A moment hierarchy for spins 1 on a polyhedron of 4 quadrilaterals and 8 pentagons

All 18 sites have spin s = 1. H = Σ J Sᵢ·Sⱼ over 28 bonds:
J = 1 on the path 1–2–…–18, 1–9, 1–17, 2–8, 3–18, 4–14, 5–8, 6–13, 7–11, 10–16, 12–15, 15–18
It has 3.9×10⁸ states and 8 site symmetries. Enclose its ground-state energy E₀.

Bounds are rounded outwards (lower ones down, upper ones up). Gaps and percentages come from the printed bounds.

Luttinger–Tisza. As a matrix, J + diag(μ) ⪰ 0 for μ = 2.68 on {1,6,13,17}, 2.38 on {2,5,7,9,12,14,16,18}, 2.09 on {3,4,10,11} and 3.38 on {8,15}. Then H + ½Σ μSᵢ² is a sum of squares, and E₀ ≥ −½Σ μ s(s+1) = −½(4×2.68×2 + 8×2.38×2 + 4×2.09×2 + 2×3.38×2) ≥ −44.880. With s² instead, unentangled states have ⟨H⟩ ≥ −22.440.

Or split H into solvable pieces and their symmetry images, and add up the minima. S(A) sums the spins on the sites A:
  0.5 S₈·S(2,5,7,9) ≥ −0.5×1×(4 + 1) = −2.5; likewise S₁₅·S(12,14,16,18)
  0.5 S₁·S(2,9,17) ≥ −0.5×1×(3 + 1) = −2; likewise S₆·S(5,7,13), S₁₃·S(6,12,14) and S₁₇·S(1,16,18)
  0.5 S₂·S(1,3,8) ≥ −0.5×1×(3 + 1) = −2 [8 images]
  0.5 S₃·S(2,4,18) ≥ −0.5×1×(3 + 1) = −2; likewise S₄·S(3,5,14), S₁₀·S(9,11,16) and S₁₁·S(7,10,12)
Pairs in several pieces get their full J: 2×0.5 = 1 on 1–2, 1–17, 2–3, 2–8, 3–4 (and pairs equivalent by symmetry). So E₀ ≥ −2×2.5 − 4×2 − 8×2 − 4×2 = −37. Luttinger–Tisza's optimum would make 0.5 S₈·S(2,5,7,9) ≈ −3.38, below its minimum.

Singlets on 1–9, 2–8, 3–18, 4–5, 6–7, 10–11, 12–15, 13–14, 16–17 give E₀ ≤ −9×2 = −18.

Matrix-product states of spin 0 keeping 10, 30, 100 and 300 multiplets (10 s) certify E₀ ≤ −28.574, −29.482, −29.691 and −29.698. From below, minimize ⟨H⟩ over moments that obey ⟨O†O⟩ ≥ 0 for O in a growing span of operators, and two commutator conditions that any ground state meets. Quadratics are Sᵢ·Sⱼ, Sᵢ×Sⱼ and the symmetric traceless tensors SᵢᵃSⱼᵇ (also with i = j). Gaps are relative to the best trial energy, −29.698:
  the identity and the 18 spins, which is Luttinger–Tisza with the best μ (29 moments, <0.1 s): E₀ ≥ −44.842, gap 51%
  + quadratics on the 28 bonds (275 moments, 0.1 s): E₀ ≥ −32.002, gap 7.8%
  + quadratics on 80 pairs within distance 2 (1117 moments, 1 s): E₀ ≥ −31.753, gap 6.9%
  + quadratics on all 153 pairs (1632 moments, 5 s): E₀ ≥ −31.216, gap 5.1%
  + ⟨[H, Sᵢ·Sⱼ×Sₖ]⟩ = 0 (1632 moments, 5 s): E₀ ≥ −31.181, gap 5.0%
  + ⟨[O†, [H, O]]⟩ ≥ 0 (1632 moments, 16 s): E₀ ≥ −30.951, gap 4.2%
  + Sᵢ(Sⱼ·Sₖ) and Sᵢ·Sⱼ×Sₖ on connected sites (5321 moments, 59 s): E₀ ≥ −30.397, gap 2.4%
So −1.6888 ≤ E₀/18 ≤ −1.6498. Entanglement gains at least −22.44 + 29.698 = 7.258, and the enclosure's width, 0.699, is 9.6% of that.

The quadratics gain 13.626 in reaching −31.216. That bound falls to −32.356 (8% of the gain lost) without Sᵢ·Sⱼ, falls to −37.745 (48% of the gain lost) without Sᵢ×Sⱼ and falls to −31.278 (under 1% of the gain lost) without the tensors.

Uncertified mean ⟨Sᵢ·Sⱼ⟩ in the last relaxation (trial state in brackets), for 52 of the 153 pairs:
  distance 1: −1.283 (−1.301) on 8 pairs like 1–2, −0.788 (−0.784) on 2 pairs like 1–17, −0.983 (−0.855) on 8 pairs like 2–3, −1.068 (−1.048) on 8 pairs like 2–8, −1.077 (−1.251) on 2 pairs like 3–4
  distance 2: 0.358 (0.335) on 8 pairs like 1–3, 0.823 (0.837) on 4 pairs like 1–8
  distance 3: −0.119 (−0.212) on 8 pairs like 1–4
  distance 4: 0.549 (0.541) on 2 pairs like 1–6
  distance 5: −0.504 (−0.588) on 2 pairs like 1–13
The pieces' gap of 25% arises as the trial state's unrounded correlations give 0.5 S₈·S(2,5,7,9) ≈ −2.10 against −2.5, 0.5 S₁·S(2,9,17) ≈ −1.69 against −2, 0.5 S₂·S(1,3,8) ≈ −1.60 against −2 and 0.5 S₃·S(2,4,18) ≈ −1.48 against −2.

With ⟨H⟩ at most the trial energy, quadratics and commutators certify that in any ground state ⟨Sᵢ·Sⱼ⟩, averaged over the 2 pairs like 1–17, is in [−1.518, 0.318], which leaves its sign open. Likewise S(S+1) ≤ 9, so the total spin is at most 2.